A Delsarte–Yudin test of the harmonic frame {0, 1, 4, 14, 16} modulo 21 as a ground state of −ln r on ℂP⁴

N = 21 pure states of a system with 5 levels act as classical particles. Unit vectors x and y have the distance r = √(1 − |⟨x,y⟩|²). The energy E sums −ln r over all 210 pairs, and E₀ is its minimum. The candidate is the states with amplitudes ω^(ja)/√5, where ω = exp(2πi/21), a runs over 0, 1, 4, 14, 16, and j = 0, …, 20.

Bounds are rounded outwards (lower ones down, upper ones up).

Among the a, the differences 1, 2, …, 10 modulo 21 occur 1, 1, 1, 1, 1, 1, 1, 1, 1, 1 times. So |Σ ω^(ja)|² = 4, 4, 4, 4, 4, 4, 4, 4, 4, 4 for j = 1, …, 10, and dividing by 25 gives the squared overlaps.

With t = |⟨x,y⟩|², a pair has f(t) = −½ ln(1 − t). The zonal polynomials of ℂP⁴ are P₁ = (5t − 1)/4, P₂ = (21t² − 12t + 1)/10, P₃ = (84t³ − 84t² + 21t − 1)/20, … Decimals are calculated from unrounded values, and then rounded.
t | partners n | f | P₁ | P₂ | P₃
4/25 | 20 | 0.08717669 | −1/20 | −239/6250 | 8651/312500
So E/N = ½ Σ n f = 0.8717669. The candidate's structure factors S_k = 1 + Σ n P_k are S₁ = 0, S₂ = 147/625, S₃ = 24276/15625, so it's a 1-design. Any configuration's S_k are sums of squares, and for h = Σ c_k P_k,
2E/N = 21c₀ − h(1) + Σ n (f − h) + Σ_(k≥1) c_k S_k.
A bound needs h ≤ f and c₁, c₂, … ≥ 0.

Equality needs h to touch f at the candidate's value of t, tangentially. That takes degree 1, which the design's strength covers. At t = 4/25, f = 0.08717669 and f′ = 0.5952381, so the tangent is h = 0.1109862 + 0.4761905 P₁. The slack f − h = (t − 4/25)² f⁽²⁾(ξ)/2 is nonnegative, like every derivative of f.

Hence E₀/N ≥ (21c₀ − h(1))/2 ≈ (21 × 0.1109862 − 0.5871767)/2. Both slack sums vanish exactly on the candidate, so it is a ground state, and 0.871766 ≤ E₀/N ≤ 0.871767. Newton's products have no negative coefficient on P₁, P₂, …, so the proof works for every f with nonnegative derivatives: the candidate is universally optimal in Cohn and Kumar's sense.